Lehmann's bounds on two ¹Σ⁺ levels of BeHe₂⁶⁺ (line, R = 0.6 bohr)

Two electrons move in the continuum around fixed nuclei: Be, He(1) and He(2) lie on a line in that order, with spacing R, where R = 0.6. In atomic units Ĥ = h₁ + h₂ + 1/r₁₂, with h = −∇²/2 − 4/r_Be − 2/r_He(1) − 2/r_He(2). Energies omit the nuclear repulsion, 4/0.6 + 8/0.6 + 8/1.2 ≈ 26.667. The point group is C∞v, of whose rotations about the z axis only multiples of 45° are used to sort the states. In the sector ¹Σ⁺ (totally symmetric), the levels are E₀ ≤ E₁ ≤ …, with each multiplet counted once. Enclose the lowest few together.

Energy bounds are rounded outwards (lower ones and ρ down, upper ones up), and certified gaps are rounded up. The height above E₀ and its percentage come from the printed bounds.

The states of h below −1.51 are counted by the eigenvalues above 1 of its Birman–Schwinger kernel. Expanding that in 1950 Sturmians, with a bound on the rest, shows that eigenvalue number 31 is at most 0.98, so there are only 30: 10×σ + 6×π + 3×δ + φ. Gaussian orbitals |i⟩ approximate those, and 3×σ + 2×π more allow for correlation. Bounds on their residuals prove h ≥ Σ eᵢ|i⟩⟨i| − 1.51(1 − P), where P projects on all 37. These are the main ones used below, with their radius about the centre of charge, their mean inverse distance from each kind of centre (which shows where they sit) and their e:

orbital | √⟨r²⟩ | ⟨1/r_Be⟩ | ⟨1/r_He(1)⟩ | ⟨1/r_He(2)⟩ | e
1σ | 0.541 | 3.74 | 2.08 | 0.99 | −13.388
2σ | 0.720 | 1.69 | 2.23 | 2.09 | −8.920
3σ | 1.16 | 1.17 | 1.49 | 1.39 | −5.156
4σ | 1.3 | 1.24 | 0.96 | 1.04 | −4.478
5σ | 1.7 | 0.81 | 0.85 | 0.80 | −3.584
6σ | 2.4 | 0.58 | 0.67 | 0.59 | −2.582

Without repulsion a configuration has its bare energy, the sum of its e. A state with an electron outside P is only known to lie above −13.388 − 1.51 = −14.898, a ceiling on every bound from these orbitals. Bazley's projection restores part of the repulsion: by Cauchy–Schwarz, 1/r₁₂ is at least the operator that is (Q r₁₂ Q)⁻¹ on a set Q of configurations and 0 elsewhere, so that replacement lowers every level.

Alone in Q, a configuration is lifted by 1/⟨r₁₂⟩, which is less than its true ⟨1/r₁₂⟩, while the others stay at their bare energies. The lowest few are:

sector | configuration | bare | ⟨r₁₂⟩ | bare + 1/⟨r₁₂⟩ | ⟨1/r₁₂⟩
¹Σ⁺ | (1σ)² | −13.388 − 13.388 = −26.776 | 0.5664 | −25.01 | 2.39
¹Σ⁺ | 1σ 2σ | −13.388 − 8.920 = −22.308 | 0.8119 | −21.08 | 1.76
¹Σ⁺ | 1σ 3σ | −13.388 − 5.156 = −18.544 | 1.162 | −17.68 | 1.27
¹Σ⁺ | 1σ 4σ | −13.388 − 4.478 = −17.866 | 1.262 | −17.07 | 1.10
¹Σ⁺ | (2σ)² | −8.920 − 8.920 = −17.840 | 0.8468 | −16.66 | 1.63
¹Σ⁺ | 1σ 5σ | −13.388 − 3.584 = −16.972 | 1.631 | −16.36 | 0.794
¹Σ⁺ | 1σ 6σ | −13.388 − 2.582 = −15.970 | 2.304 | −15.54 | 0.603

That projection supplies a ρ ≤ Eₙ. Take the lowest n Ritz functions ψ of K correlated Gaussians, with upper bounds λ and residuals r = (Ĥ − λ)ψ. If their matrix of (Ĥ − x)(Ĥ − ρ) has k negative eigenvalues, then at least k levels lie between x and ρ, so Eₙ₋ₖ > x. That is Lehmann's bound. Even with half its kinetic energy, h is certified to stay above −23. So with T the electrons' kinetic energy and any s > 0, Ĥ + c ≥ (T + s)/2 for c = 46 + s/2. Dividing the product by Ĥ + c gives a weighted bound, in which (ρ + c)μ takes the place of ‖r‖² when x is near λ, for a certified μ ≥ 2⟨r|(T + s)⁻¹|r⟩. For comparison, "one by one" estimates the gap from applying that to single functions from the top down, each taking as its ρ the better of the result for the level above and Bazley's bound on it.

¹Σ⁺ has 13·14/2 (σ⊗σ) + 8·9/2 (π⊗π) + 3·4/2 (δ⊗δ) + 1·2/2 (φ⊗φ) = 134 configurations. With Q made from the lowest orbitals:

orbitals | size of Q | E₀ ≥ | E₁ ≥ | E₂ ≥
1 | 1 | −25.011 | −22.308 | −18.544
2 | 3 | −24.948 | −21.001 | −18.544
4 | 4 | −24.937 | −21.000 | −18.544
5 | 7 | −24.916 | −20.952 | −17.866
8 | 13 | −24.882 | −20.914 | −17.595
13 | 22 | −24.872 | −20.898 | −17.583
18 | 47 | −24.858 | −20.883 | −17.544
30 | 83 | −24.850 | −20.876 | −17.531
33 | 101 | −24.802 | −20.821 | −17.521
37 | 134 | −24.707 | −20.786 | −17.438

Take n = 2, ρ = −17.438, s = 10 and c = 51. In brackets is each Ritz value's gap to its weighted lower bound, with both rounded outwards:

K | λ₀ | λ₁ | seconds
8 | −24.359 (1.475) | −20.342 (4.603) | 0.4
16 | −24.472 (0.482) | −20.563 (1.483) | 0.8
32 | −24.508 (0.091) | −20.619 (0.357) | 2.0
64 | −24.514 (0.015) | −20.633 (0.051) | 5.0
128 | −24.5157 (0.0015) | −20.6350 (0.0067) | 11
256 | −24.51582 (0.00014) | −20.63525 (0.00052) | 47

At K = 256, the certified gaps compare with the estimates from the matrix's diagonal alone:

level | ‖r‖²/(ρ − λ) | unweighted gap | μ(ρ + c)/(ρ − λ) | weighted gap | one by one
E₀ | 2.10/7.07782 ≈ 0.30 | 0.31 | 2.76×10⁻⁵·33.562/7.07782 ≈ 0.00013 | 0.00014 | 0.00022
E₁ | 1.88/3.19725 ≈ 0.59 | 0.59 | 4.87×10⁻⁵·33.562/3.19725 ≈ 0.00051 | 0.00052 | 0.00051

level | leading configurations (uncertified) | best enclosure | height above E₀
E₀ | (1σ)² 98% | [−24.51596, −24.51582] | —
E₁ | 1σ 2σ 96% | [−20.63577, −20.63525] | [3.88005, 3.88071] (±0.0085%)